Band bottom of a tetragonal array of antidots with space group P4₂/mnm

A particle in the infinite continuum has H = −∇²/(4π²) + V. The cell is spanned by perpendicular vectors of lengths 1, 1 and 1.25. With centres in fractional coordinates, V = 2 in cubes of side 0.34 (parallel to the axes) centred at (0.2, 0.2, 0), (0.3, 0.7, 1/2), (0.7, 0.3, 1/2) and (0.8, 0.8, 0); and V = 0 elsewhere. Bound its least energy E₀.

Bounds are rounded outwards (lower ones down, upper ones up), and each term in a sum's upper bound is rounded up. Percentage widths come from the printed numbers.

The cubes fill f = 4×0.34³/1.25 ≈ 0.125773 of the cell. So ⟨V⟩ ≈ 0.251546, its variance is σ² ≈ 0.43982, and 0 ≤ E₀ ≤ 0.2516. Wave vectors are listed in the reciprocal basis, so exp(2πi G·r) is periodic for integers G = (h, j, l), and |G|² = h² + j² + 0.64l². The ground state is periodic, and every wave but the constant has kinetic energy t = |G|² ≥ 0.64. Temple's bound is ⟨V⟩ − σ²/(0.64 − ⟨V⟩) ≥ −0.89, no better than min V. Capping all those t at 0.64 lowers H to 0.64 + V minus 0.64 times the projector on the constant. So E is a lower bound if 0.64 + V − E is positive, with harmonic mean at least 0.64. At E = 0.0624 that mean is 1/(0.125773/2.5776 + 0.874227/0.5776) ≈ 0.64006.

The Fourier coefficients are V(G) = V f F S, where F is the product of sin x/x at x = π × side × each Cartesian component of G, and S is the mean of exp(−2πi G·r) over the centres. Let w sum |V(G)|² over a set of equivalent G, so that by Parseval the w total σ². Among the first shells, it vanishes for (0, 0, 1), (1, 0, 0) and (1, 0, 2). Off the constant, H ≥ t, so by the Schur complement any E below 0.64 with Σ w/(t − E) ≤ ⟨V⟩ − E is a lower bound. Try E = 0.108, with F and w calculated from unrounded values:

G | count | t | F | S | w | w/(t − 0.108) ≤
(1, 0, 1) | 8 | 1.64 | 0.724 | 0.309 | 0.025348 | 0.01655
(1, 1, 0) | 4 | 2 | 0.673 | 0.095 | 0.001046 | 0.00056
(0, 0, 2) | 2 | 2.56 | 0.580 | 1 | 0.042505 | 0.01734
(1, 1, 1) | 8 | 2.64 | 0.594 | −0.905 | 0.14617 | 0.05773
(2, 0, 0) | 4 | 4 | 0.395 | −0.809 | 0.025877 | 0.00665

The remaining 0.1989, or 45% of σ², has t ≥ 4.56 and adds at most 0.04468. The total, 0.14351, is under ⟨V⟩ − E ≥ 0.14354, so E₀ ≥ 0.108, which beats 0.0624.

Now keep all waves below t = Λ, and write [g] for a function's matrix in them. Schur's bound subtracts ([V²] − [V]²)/(Λ − E) from [V]. Capping the kinetic energy at Λ replaces [V] by [1/(Λ + V − E)]⁻¹ − Λ + E, since a positive g is at least [1/g]⁻¹. Either way, E is a lower bound if t plus that matrix has no eigenvalue below E.

waves | Λ | Ritz (upper) | Schur | capped | width/(⟨V⟩ − E₀) | time
1 | 0.640 | 0.26 | −0.25 | 0.06 | 262% | 4 ms
19 | 2.56 | 0.237 | 0.081 | 0.143 | 123% | 6 ms
41 | 4.56 | 0.181 | 0.154 | 0.159 | 29% | 8 ms
139 | 9.64 | 0.1773 | 0.1672 | 0.1686 | 11% | 35 ms
399 | 18.2 | 0.1759 | 0.1720 | 0.1722 | 4.8% | 0.2 s
1011 | 33.4 | 0.1751 | 0.1735 | 0.1736 | 2.0% | 2.3 s

So 0.1736 ≤ E₀ ≤ 0.1751. The table's percentages take ⟨V⟩ − E₀ as 0.076446. From 139 waves on, the width falls about as Λ^−1.4. The Ritz state has kinetic energy 0.053, and 6.1% of its weight in the cubes, which fill 13%.

Second-order perturbation theory has Σw/t ≈ 0.015456 + 0.000523 + 0.016604 + 0.055367 + 0.006469, plus at most 0.04362. Its energy, in [0.1135, 0.1572], is provably too low.

At other strengths:

V scaled by | ⟨V⟩ | capped, one wave | E₀ from 399 waves
−1 | −0.2515 | −1.4696 | [−0.422, −0.411]
0.25 | 0.0629 | 0.0364 | [0.05650, 0.05683]
1 | 0.2515 | 0.0624 | [0.1722, 0.1759]
4 | 1.0062 | 0.0751 | [0.352, 0.377]